Anticommuting sets for the Majorana–Hubbard model on a graph of six sites and eight bonds

The γᵢ are Hermitian, with γᵢγⱼ + γⱼγᵢ = 2δᵢⱼ, and act on 8 states, of both fermion parities. A string is a Hermitian product such as iγ₁γ₂, and squares to 1. Enclose the lowest eigenvalue E₀ of
  (a) H = −iγ₁γ₂ − iγ₁γ₃ − iγ₂γ₄ − iγ₃γ₄ + 2iγ₃γ₅ + 2iγ₃γ₆ − iγ₄γ₅ − iγ₄γ₆ + 2γ₁γ₂γ₃γ₄
  (b) H = iγ₁γ₂ + iγ₁γ₃ + iγ₂γ₄ + iγ₃γ₄ + iγ₃γ₅ + iγ₃γ₆ + iγ₄γ₅ + iγ₄γ₆ − 2γ₁γ₂γ₃γ₄

Bounds are rounded outwards (lower ones down, upper ones up). Percentages come from the rounded numbers as printed.

(a) Giving each term its own lowest eigenvalue, E₀ ≥ −12. These terms anticommute:
  iγ₁γ₂ with iγ₁γ₃, iγ₂γ₄
  iγ₁γ₃ with iγ₃γ₄, iγ₃γ₅, iγ₃γ₆
  iγ₂γ₄ with iγ₃γ₄, iγ₄γ₅, iγ₄γ₆
  iγ₃γ₄ with iγ₃γ₅, iγ₃γ₆, iγ₄γ₅, iγ₄γ₆
  iγ₃γ₅ with iγ₃γ₆, iγ₄γ₅, γ₁γ₂γ₃γ₄
  iγ₃γ₆ with iγ₄γ₆, γ₁γ₂γ₃γ₄
  iγ₄γ₅ with iγ₄γ₆, γ₁γ₂γ₃γ₄
  iγ₄γ₆ with γ₁γ₂γ₃γ₄
A sum Σ aP of mutually anticommuting strings squares to Σ a², so it is at least −√(Σ a²). Splitting the terms into such groups,
  −iγ₁γ₂ − iγ₁γ₃ ≥ −√(1 + 1) = −√2
  −iγ₂γ₄ − iγ₃γ₄ − iγ₄γ₅ − iγ₄γ₆ ≥ −√(1 + 1 + 1 + 1) = −2
  2γ₁γ₂γ₃γ₄ + 2iγ₃γ₅ + 2iγ₃γ₆ ≥ −√(4 + 4 + 4) = −2√3
and E₀ ≥ −2 − √2 − 2√3 ≥ −6.8784.

Putting a = ⟨P⟩ gives Σ⟨P⟩² ≤ 1 on any such set. These inequalities can be added with weights, even where the sets overlap. The weighted sets
  2 × {iγ₁γ₂, iγ₁γ₃}
  1 × {iγ₁γ₃, iγ₃γ₄, iγ₃γ₅, iγ₃γ₆}
  5 × {iγ₃γ₅, iγ₃γ₆, γ₁γ₂γ₃γ₄}
  3 × {iγ₂γ₄, iγ₃γ₄, iγ₄γ₅, iγ₄γ₆}
add up to 2⟨iγ₁γ₂⟩² + 3⟨iγ₁γ₃⟩² + 3⟨iγ₂γ₄⟩² + 4⟨iγ₃γ₄⟩² + 6⟨iγ₃γ₅⟩² + 6⟨iγ₃γ₆⟩² + 3⟨iγ₄γ₅⟩² + 3⟨iγ₄γ₆⟩² + 5⟨γ₁γ₂γ₃γ₄⟩² ≤ 11. By Cauchy–Schwarz, with each squared coupling divided by its coefficient in that sum,
  ⟨H⟩² ≤ 11·(1/2 + 1/3 + 1/3 + 1/4 + 4/6 + 4/6 + 1/3 + 1/3 + 4/5) = 2783/60,
so E₀ ≥ −6.8106.

For an upper bound, start from the state with iγ₁γ₂ = iγ₄γ₆ = 1, iγ₃γ₅ = −1. With c = cos θ and s = sin θ, U = exp(iθG/2) has U†PU = cP + i·sPG if P anticommutes with G. Apply U in turn for
  G = iγ₃γ₆, c₁ = 21/29, s₁ = 20/29
  G = iγ₅γ₆, c₂ = 24/25, s₂ = 7/25
Only products of the fixed strings have nonzero means in the starting state, so ⟨iγ₁γ₂⟩ = 1, ⟨iγ₁γ₃⟩ = ⟨iγ₂γ₄⟩ = 0, ⟨iγ₃γ₄⟩ = s₁ = 20/29, ⟨iγ₃γ₅⟩ = −c₁c₂ = −504/725, ⟨iγ₃γ₆⟩ = ⟨iγ₄γ₅⟩ = −c₁s₂ = −147/725, ⟨iγ₄γ₆⟩ = c₁c₂ = 504/725, ⟨γ₁γ₂γ₃γ₄⟩ = −s₁ = −20/29. This gives ⟨H⟩ = −1 − 20/29 + 2·(−504/725) + 2·(−147/725) + 147/725 − 504/725 + 2·(−20/29) = −3884/725 ≤ −5.3572.

Hence −6.8106 ≤ E₀ ≤ −5.3572, a gap of 27% of the trial energy's depth below the spectrum's mean (at 0). Numerically (uncertified) E₀ ≈ −5.4772, so the lower bound has 92% of the slack.

(b) Term by term, E₀ ≥ −10. Grouping the terms,
  iγ₁γ₂ + iγ₁γ₃ ≥ −√(1 + 1) = −√2
  iγ₂γ₄ + iγ₃γ₄ + iγ₄γ₅ + iγ₄γ₆ ≥ −√(1 + 1 + 1 + 1) = −2
  −2γ₁γ₂γ₃γ₄ + iγ₃γ₅ + iγ₃γ₆ ≥ −√(4 + 1 + 1) = −√6
and E₀ ≥ −2 − √2 − √6 ≥ −5.8638.

The weighted sets
  4 × {iγ₁γ₂, iγ₁γ₃}
  2 × {iγ₃γ₅, iγ₄γ₅, γ₁γ₂γ₃γ₄}
  1 × {iγ₁γ₃, iγ₃γ₄, iγ₃γ₅, iγ₃γ₆}
  4 × {iγ₃γ₅, iγ₃γ₆, γ₁γ₂γ₃γ₄}
  5 × {iγ₂γ₄, iγ₃γ₄, iγ₄γ₅, iγ₄γ₆}
  2 × {iγ₃γ₆, iγ₄γ₆, γ₁γ₂γ₃γ₄}
add up to 4⟨iγ₁γ₂⟩² + 5⟨iγ₁γ₃⟩² + 5⟨iγ₂γ₄⟩² + 6⟨iγ₃γ₄⟩² + 7⟨iγ₃γ₅⟩² + 7⟨iγ₃γ₆⟩² + 7⟨iγ₄γ₅⟩² + 7⟨iγ₄γ₆⟩² + 8⟨γ₁γ₂γ₃γ₄⟩² ≤ 18. By Cauchy–Schwarz,
  ⟨H⟩² ≤ 18·(1/4 + 1/5 + 1/5 + 1/6 + 1/7 + 1/7 + 1/7 + 1/7 + 4/8) = 2379/70,
so E₀ ≥ −5.8298.

For an upper bound, start from the uniform mixture with iγ₁γ₃ = iγ₂γ₄ = −1. Apply U in turn for
  G = iγ₁γ₆, c₁ = 24/25, s₁ = −7/25
  G = iγ₁γ₅, c₂ = 24/25, s₂ = −7/25
  G = γ₁γ₂γ₃γ₆, c₃ = 24/25, s₃ = 7/25
  G = γ₁γ₂γ₃γ₅, c₄ = 24/25, s₄ = 7/25
Then ⟨iγ₁γ₂⟩ = ⟨iγ₃γ₄⟩ = 0, ⟨iγ₁γ₃⟩ = −c₁c₂ = −576/625, ⟨iγ₂γ₄⟩ = −c₃c₄ = −576/625, ⟨iγ₃γ₅⟩ = c₁s₂c₃ = −4032/15625, ⟨iγ₃γ₆⟩ = s₁c₄ + c₁s₂s₃s₄ = −113232/390625, ⟨iγ₄γ₅⟩ = −c₁c₂c₃s₄ = −96768/390625, ⟨iγ₄γ₆⟩ = −c₁c₂s₃ = −4032/15625, ⟨γ₁γ₂γ₃γ₄⟩ = c₁c₂c₃c₄ = 331776/390625. This gives ⟨H⟩ = −576/625 − 576/625 − 4032/15625 − 113232/390625 − 96768/390625 − 4032/15625 − 2·(331776/390625) ≤ −4.5955.

Hence −5.8298 ≤ E₀ ≤ −4.5955, a gap of 27% of the trial energy's depth below the spectrum's mean (at 0). Numerically E₀ ≈ −4.6688, so the lower bound has 94% of the slack.